Temple and Lehmann bounds for the hyperbolic screened Coulomb potential in the d wave

In the continuum in three dimensions, H = −½∇² + V(r) in atomic units, with V(r) = −0.02/sinh(0.02r). Bound the lowest level E with ℓ = 2, using N-term polynomials in r times r³ e^(−0.35r) or in r² times r³ e^(−0.015r²) as reduced radial functions. Errors are relative to the binding energy.

Bounds are rounded outwards (lower ones down, upper ones up); the bound on V may have an extra margin. Errors and the gap come from the printed numbers.

Temple's bound, E ≥ ⟨H⟩ − σ²/(ρ − ⟨H⟩) with σ² = ⟨H²⟩ − ⟨H⟩², follows from (H − E)(H − ρ) ≥ 0. It needs a ρ above ⟨H⟩ and no higher than the rest of this sector's spectrum. Interval arithmetic shows V ≥ −0.00001 − 1/r. That Coulomb potential, a constant plus ½[−b/r] with b = 2, adds ½[−b²/(2n + 6)²] to that constant for n nodes. It therefore has its second level at −0.00001 + ½[−(2/8)²] ≈ −0.03126, so take ρ = −0.03126. For reference, node counting gives −0.0548631550 < E < −0.0548631549. The tables give the N-term Ritz upper bound, that state's variance and Temple bound, and Lehmann's lower bound. Brackets give errors from the middle of the node count's interval.

For u = r³ e^(−0.35r), Hu/u = 1.05/r − 0.06125 − 0.02/sinh(0.02r). ⟨1/r⟩ = 7/60 ≈ 0.1166666667 and ⟨1/sinh(0.02r)⟩ ≈ 5.800226435, so ⟨H⟩ ≈ −0.054754529. The square is 1.1025/r² − 0.128625/r + 0.0037515625 + 0.0004/sinh²(0.02r) − 0.042/(r sinh(0.02r)) + 0.00245/sinh(0.02r), so ⟨H²⟩ ≈ 0.01800750000 − 0.01500625000 + 0.00375156250 + 0.01620120504 − 0.03416074095 + 0.01421055477 ≈ 0.00300383136 and σ² ≈ 5.7729×10⁻⁶. Temple subtracts (5.7729×10⁻⁶)/0.023495 ≈ 0.0002457.
With u normalized and ru added, the matrices of 1, H and H² are S ≈ [[1, 10], [10, 114.286]], H ≈ [[−0.0547545, −0.554946], [−0.554946, −5.90305]] and G ≈ [[0.00300383, 0.030454], [0.030454, 0.323536]]. From the unrounded entries, Ritz's equation is λ² + 0.07432623684λ + 0.001067806206 ≈ 0. Lehmann's bound, the best Temple bound in the span, is the root below ρ of det(G − ρH − λ(H − ρS)), here λ² + 0.0189010795λ − 0.00197299385 ≈ 0.
N | Ritz | its σ² | its Temple bound | Lehmann
1 | −0.0547545 (0.20%) | 5.773×10⁻⁶ | −0.05501 (0.27%) | −0.05501 (0.27%)
2 | −0.0548631513 (6.7×10⁻⁶%) | 6.75×10⁻¹⁰ | −0.054863180 (0.000046%) | −0.054863166 (0.000020%)
3 | −0.0548631539 (1.9×10⁻⁶%) | 1.58×10⁻¹⁰ | −0.0548631606 (0.000010%) | −0.0548631561 (2.1×10⁻⁶%)
At N = 3, the Ritz state's innermost 1% of probability carries 61% of σ², and its outermost 1% carries 10%.

For u = r³ e^(−0.015r²), Hu/u = 0.105 − 0.00045r² − 0.02/sinh(0.02r). ⟨r²⟩ = 350/3 ≈ 116.6667 and ⟨1/sinh(0.02r)⟩ ≈ 5.177230, so ⟨H⟩ ≈ −0.0510446. The square is 0.011025 − 0.0000945r² + 0.0000002025r⁴ + 0.0004/sinh²(0.02r) − 0.0042/sinh(0.02r) + 0.000018r²/sinh(0.02r), so ⟨H²⟩ ≈ 0.01102500 − 0.01102500 + 0.00354375 + 0.01186790 − 0.02174436 + 0.00929842 ≈ 0.00296571 and σ² ≈ 0.00036016. Temple subtracts 0.00036016/0.019785 ≈ 0.01820.
Adding r²u gives S ≈ [[1, 116.667], [116.667, 17500]], H ≈ [[−0.0510446, −5.95658], [−5.95658, −747.42]] and G ≈ [[0.00296571, 0.334155], [0.334155, 41.6595]]. From the unrounded entries, Ritz's equation is λ² + 0.0644995λ + 0.000686798 ≈ 0. Lehmann's is λ² + 0.0342594λ − 0.00231812 ≈ 0.
N | Ritz | its σ² | its Temple bound | Lehmann
1 | −0.0510 (7.0%) | 0.000360 | −0.0693 (26%) | −0.0693 (26%)
2 | −0.0510 (7.0%) | 0.000360 | −0.0693 (26%) | −0.0683 (24%)
3 | −0.0537 (2.1%) | 0.000218 | −0.0635 (16%) | −0.0603 (9.9%)
4 | −0.0538 (1.9%) | 0.000216 | −0.0634 (16%) | −0.0602 (9.7%)
6 | −0.05442 (0.81%) | 0.000150 | −0.0609 (11%) | −0.0580 (5.7%)
8 | −0.05463 (0.42%) | 0.000109 | −0.0593 (8.1%) | −0.0570 (3.9%)
At N = 8 (2.2 s), the Ritz state's innermost 1% of probability carries 67% of σ², and its outermost 1% carries 3%.

With ρ = −0.03126, the tables give at best −0.0548631561 ≤ E ≤ −0.0548631539, a gap of 4.0×10⁻⁶%.